Two-electron density-matrix bounds for FCS⁻, (8e, 7o)

The model geometry is Cs, with these bond lengths in Å: C–F 1.40; C–S 1.68. Angle: S–C–F 110°. H is the Coulomb Hamiltonian of 8 electrons in the 7 natural orbitals of a ¹A′ CASSCF/cc-pVDZ solution, with 12 inner orbitals (10 a′, 2 a″) kept full. This finite model is defined by its integrals in double precision, and its lower bounds say nothing about the continuum.

Orbitals (Cs labels; main atomic weights):
1 (a′): σ(C–F); C 2s 51%, F 2p 34%
2 (a′): σ(C–F, C–S); F 2p 37%, C 2p 28%, C 2s 16%
3 (a′): σ(C–S); C 2p 58%, S 3p 37%
4 (a″): π(C–S); S 3p 74%, C 2p 25%
5 (a″): π*(C–S); C 2p 71%, S 3p 25%
6 (a′): σ*(C–S); S 3p 38%, C 2p 32%
7 (a′): σ*(C–F); C 2p 57%, F 2p 19%

The determinant Φ with occupations |2222000⟩ lies at −534.7768 hartree. E is H's lowest singlet eigenvalue, in millihartree (mEh) from there, and −E will be called the correlation energy. How closely does each positivity condition bound E, and what does it forbid?

Energy bounds are rounded outwards (lower ones down, upper ones up). The gaps and percentages that follow come from the printed numbers, and are rounded down where marked ≥.

⟨H⟩ is linear in the one- and two-electron density matrices (the moments), so its minimum under conditions that every state obeys is a lower bound, here certified in interval arithmetic. The minimizing moments are called the optimum. With annihilators a, occupations n = a†a and their total N, ⟨B†B⟩ ≥ 0 for any linear combination B of monomials aa (D), a†a† (Q) or a†a (G). For aaa (T1) or a†aa (T2), the three-electron terms cancel in ⟨B†B + BB†⟩ ≥ 0. The moments are spin-invariant, and obey the sum rules ⟨X(N − 8)⟩ = ⟨XS_z⟩ = 0 for X = 1 or a†a. So the 8 electrons form 10 singlet and 18 triplet pairs, and the 6 holes 6 and 9. The 365 distinct moments fill blocks of these sizes.
operators | A′ | A″
D, Q, spin 0 | 18 | 10
D, Q, spin 1 | 11 | 10
G, spin 0 | 29 | 20
G, spin 1 | 29 | 20
T1, spin 1/2 | 60 | 52
T1, spin 3/2 | 15 | 20
T2, spin 1/2 | 185 | 158
T2, spin 3/2 | 75 | 72

H couples Φ by V = 155 mEh to a function with occupations |2211110⟩ that lies Δ = 1023 above it, so those two alone reach about Δ/2 − √(V² + Δ²/4) = −23. Full CI (260 ¹A′ functions) gives a state Ψ with the leading weights |2222000⟩ 0.940, |2211110⟩ 0.013, |2220200⟩ 0.013, |2022002⟩ 0.0057, |2202020⟩ 0.0050, |1122200⟩ 0.0032 and occupations 1.981, 1.974, 1.967, 1.955, 0.066, 0.033, 0.025. Ψ proves E ≤ −80.660 and is numerically exact, so a lower bound's gap to that is its own slack. Among cheaper upper bounds, CISD (51 functions) gives −76.1, CISDT (134 functions) gives −78.0 and CISDTQ (222 functions) gives −80.542.

In the ladder, Pauli caps each spin orbital at one electron. An eigenvalue is the least value of a condition's mean square over B with coefficients of norm 1, and the last column has those below −10⁻⁵ of the next two conditions, at each optimum.
conditions | E ≥ | gap | gap over −E | seconds | eigenvalues
D | −4252 | 4171.34 | 5172% | 0.08 | Q −3.0, G −12
D+Pauli | −2646 | 2565.34 | 3180% | 0.08 | Q −1.0, G −5.9
DQ | −290 | 209.34 | 260% | 0.1 | G −0.70, T1 −0.18
DG | −104.0 | 23.34 | 29% | 0.2 | Q −0.062, T1 −0.051
DQG | −88.89 | 8.23 | 10% | 0.2 | T1 −0.0057, T2 −0.0084
DQG+T1 | −83.89 | 3.23 | 4.0% | 0.3 | T2 −0.0026
DQG+T2 | −80.981 | 0.321 | 0.40% | 1.2 | T1 −0.00001
DQG+T1+T2 | −80.980 | 0.320 | 0.40% | 1.5 | –

D alone lets orbital 1 [σ(C–F)] hold 3.20 electrons, and Pauli closes 39% of the D gap.

The D+Pauli optimum violates Q, for example on orbitals 2 [σ(C–F, C–S)] and 4 [π(C–S)]. For B = a†₂↑a†₄↓, B†B = (1−n₂↑)(1−n₄↓) = 1 − n₂↑ − n₄↓ + n₂↑n₄↓ has the mean 0.001 in Ψ, but −0.714 in that optimum. In all, Q closes 92% of the D+Pauli gap. Imposing this inequality alone gives E ≥ −2582, or 2.7% of the gain from Q. All of Q on these 2 orbitals gives E ≥ −2477, or 7.2% of that gain.

The DQ optimum violates G, for example on orbitals 3 [σ(C–S)], 4 [π(C–S)], 5 [π*(C–S)] and 6 [σ*(C–S)]. Take B₁ = a†₅↑a₄↑, B₂ = a†₃↑a₆↑ and B₃ = a†₃↓a₆↓.
rounded mean of | Ψ | DQ
B₁†B₁ = n₄↑(1−n₅↑) = n₄↑ − n₄↑n₅↑ | 0.967 | 0.889
B₂†B₂ = (1−n₃↑)n₆↑ = n₆↑ − n₃↑n₆↑ | 0.013 | 0.071
B₃†B₃ = (1−n₃↓)n₆↓ = n₆↓ − n₃↓n₆↓ | 0.013 | 0.071
B₁†B₂ = a†₄↑a₅↑a†₃↑a₆↑ = −a†₃↑a†₄↑a₆↑a₅↑ | −0.051 | −0.271
B₁†B₃ = a†₄↑a₅↑a†₃↓a₆↓ = −a†₃↓a†₄↑a₆↓a₅↑ | −0.061 | −0.262
B₂†B₃ = a†₆↑a₃↑a†₃↓a₆↓ = −a†₃↓a†₆↑a₆↓a₃↑ | 0.007 | 0.001
For B = B₁ + 2B₂ + 2B₃, the last column gives ⟨B†B⟩ = 0.889 + 4×0.071 + 4×0.071 − 4×0.271 − 4×0.262 + 8×0.001 = −0.667, against 0.679 in Ψ. In all, G closes 96% of the DQ gap. Imposing this 3×3 block alone gives E ≥ −276.5, or 6.7% of the gain from G. All of G on these 4 orbitals gives E ≥ −215.4, or 37% of that gain.

The DG optimum violates Q, for example on orbitals 4 [π(C–S)] and 5 [π*(C–S)]. Take B₁ = a†₅↑a†₅↓ and B₂ = a†₄↑a†₄↓.
rounded mean of | Ψ | DG
B₁†B₁ = (1−n₅↑)(1−n₅↓) = 1 − n₅↑ − n₅↓ + n₅↑n₅↓ | 0.959 | 0.933
B₂†B₂ = (1−n₄↑)(1−n₄↓) = 1 − n₄↑ − n₄↓ + n₄↑n₄↓ | 0.015 | 0.000
B₁†B₂ = a₅↓a₅↑a†₄↑a†₄↓ = a†₄↑a†₄↓a₅↓a₅↑ | −0.113 | −0.156
In the last column B₂ has a mean square of about zero, which by Cauchy–Schwarz leaves no room for such a cross term. For B = B₁ + 4B₂, ⟨B†B⟩ = 0.933 + 16×0.000 − 8×0.156 = −0.315, against 0.295 in Ψ. In all, Q closes 65% of the DG gap. Imposing this 2×2 block alone gives E ≥ −102.5, or 9.9% of the gain from Q. All of Q on these 2 orbitals gives E ≥ −101.4, or 17% of that gain.

The DQG optimum violates T1, for example on orbitals 1 [σ(C–F)], 2 [σ(C–F, C–S)], 3 [σ(C–S)] and 7 [σ*(C–F)]. Take B₁ = a₇↓a₃↑a₁↑ and B₂ = a₇↓a₃↑a₂↑ (braces are anticommutators).
rounded mean of | Ψ | DQG
{B₁†, B₁} = n₁↑n₃↑n₇↓ + (1−n₁↑)(1−n₃↑)(1−n₇↓) = 1 − n₁↑ − n₃↑ − n₇↓ + n₁↑n₃↑ + n₁↑n₇↓ + n₃↑n₇↓ | 0.0080 | 0.0051
{B₂†, B₂} = n₂↑n₃↑n₇↓ + (1−n₂↑)(1−n₃↑)(1−n₇↓) | 0.0042 | 0.0013
{B₁†, B₂} = [n₃↑n₇↓ − (1−n₃↑)(1−n₇↓)]a†₁↑a₂↑ = −(1 − n₃↑ − n₇↓)a†₁↑a₂↑ | −0.0044 | −0.0040
In the last column the cross term's size exceeds the Cauchy–Schwarz limit √(0.0051×0.0013) = 0.0026. For B = B₁ + B₂, ⟨B†B + BB†⟩ = 0.0051 + 0.0013 − 2×0.0040 = −0.0016, against 0.0034 in Ψ. In all, T1 closes 61% of the DQG gap. Imposing this 2×2 block alone gives E ≥ −88.85, or 0.8% of the gain from T1. All of T1 on these 4 orbitals gives E ≥ −87.96, or 19% of that gain.

The DQG optimum violates T2, for example on orbitals 1 [σ(C–F)], 3 [σ(C–S)], 6 [σ*(C–S)] and 7 [σ*(C–F)]. Take B₁ = a†₇↓a₆↑a₁↑ and B₂ = a†₇↓a₇↑a₃↑.
rounded mean of | Ψ | DQG
{B₁†, B₁} = n₁↑n₆↑(1−n₇↓) + (1−n₁↑)(1−n₆↑)n₇↓ = n₇↓ + n₁↑n₆↑ − n₁↑n₇↓ − n₆↑n₇↓ | 0.0176 | 0.0166
{B₂†, B₂} = n₃↑n₇↑(1−n₇↓) + (1−n₃↑)(1−n₇↑)n₇↓ | 0.0017 | 0.0007
{B₁†, B₂} = [(1−n₇↓) + n₇↓]a†₁↑a†₆↑a₇↑a₃↑ = a†₁↑a†₆↑a₇↑a₃↑ | −0.0033 | −0.0058
In the last column the cross term's size exceeds the Cauchy–Schwarz limit √(0.0166×0.0007) = 0.0034. For B = B₁ + 2B₂, ⟨B†B + BB†⟩ = 0.0166 + 4×0.0007 − 4×0.0058 = −0.0038, against 0.0112 in Ψ. In all, T2 closes 96% of the DQG gap. Imposing this 2×2 block alone gives E ≥ −88.83, or 0.8% of the gain from T2. All of T2 on these 4 orbitals gives E ≥ −87.83, or 13% of that gain.

The DQG+T1 optimum violates T2, for example on orbitals 4 [π(C–S)], 5 [π*(C–S)], 6 [σ*(C–S)] and 7 [σ*(C–F)]. Take B₁ = a†₆↓a₆↑a₅↑, B₂ = a†₄↓a₅↑a₄↑ and B₃ = a†₇↓a₇↑a₅↑.
rounded mean of | Ψ | DQG+T1
{B₁†, B₁} = n₅↑n₆↑(1−n₆↓) + (1−n₅↑)(1−n₆↑)n₆↓ = n₆↓ + n₅↑n₆↑ − n₅↑n₆↓ − n₆↑n₆↓ | 0.00721 | 0.00768
{B₂†, B₂} = n₄↑(1−n₄↓)n₅↑ + (1−n₄↑)n₄↓(1−n₅↑) | 0.00055 | 0.00076
{B₃†, B₃} = n₅↑n₇↑(1−n₇↓) + (1−n₅↑)(1−n₇↑)n₇↓ | 0.00140 | 0.00068
{B₁†, B₂} = −[n₅↑ + (1−n₅↑)]a†₄↓a†₆↑a₆↓a₄↑ = −a†₄↓a†₆↑a₆↓a₄↑ | −0.00128 | −0.00162
{B₁†, B₃} = [n₅↑ + (1−n₅↑)]a†₆↑a†₇↓a₇↑a₆↓ = a†₆↑a†₇↓a₇↑a₆↓ | −0.00090 | −0.00128
{B₂†, B₃} = −[n₅↑ + (1−n₅↑)]a†₄↑a†₇↓a₇↑a₄↓ = −a†₄↑a†₇↓a₇↑a₄↓ | −0.00015 | −0.00069
For B = B₁ + 2B₂ + 2B₃, the last column gives ⟨B†B + BB†⟩ = 0.00768 + 4×0.00076 + 4×0.00068 − 4×0.00162 − 4×0.00128 − 8×0.00069 = −0.00368, against 0.00509 in Ψ. In all, T2 closes 90% of the DQG+T1 gap. Imposing this 3×3 block alone gives E ≥ −83.86, or 1.0% of the gain from T2. All of T2 on these 4 orbitals gives E ≥ −83.83, or 2.1% of that gain.

The optima's moments, here and above, are uncertified. In this selection, n with no arrow counts both spins, and S is an orbital's spin.
rounded mean of | Ψ | DQG+T1+T2 | DQG+T1 | DQG | DQ
n₁ | 1.981 | 1.981 | 1.981 | 1.975 | 1.927
n₂ | 1.974 | 1.974 | 1.971 | 1.968 | 1.926
n₃ | 1.967 | 1.966 | 1.961 | 1.959 | 1.849
n₄ | 1.955 | 1.954 | 1.951 | 1.948 | 1.829
n₅ | 0.066 | 0.066 | 0.073 | 0.083 | 0.222
n₆ | 0.033 | 0.034 | 0.037 | 0.038 | 0.154
n₇ | 0.025 | 0.025 | 0.026 | 0.028 | 0.093
a†₅↑a†₅↓a₄↓a₄↑ | −0.113 | −0.113 | −0.119 | −0.121 | −0.257
a†₇↑a†₇↓a₂↓a₂↑ | −0.076 | −0.076 | −0.081 | −0.089 | −0.196
a†₆↑a†₆↓a₃↓a₃↑ | −0.072 | −0.073 | −0.075 | −0.074 | −0.249
S₄·S₅ | −0.011 | −0.011 | −0.011 | −0.010 | −0.024
S₃·S₆ | −0.011 | −0.010 | −0.012 | −0.011 | −0.001

So −80.980 ≤ E ≤ −80.660. CISD provably holds at least 76.1/88.89 ≥ 85.6% of the correlation energy by DQG, and 76.1/80.980 ≥ 93.9% by DQG+T1+T2.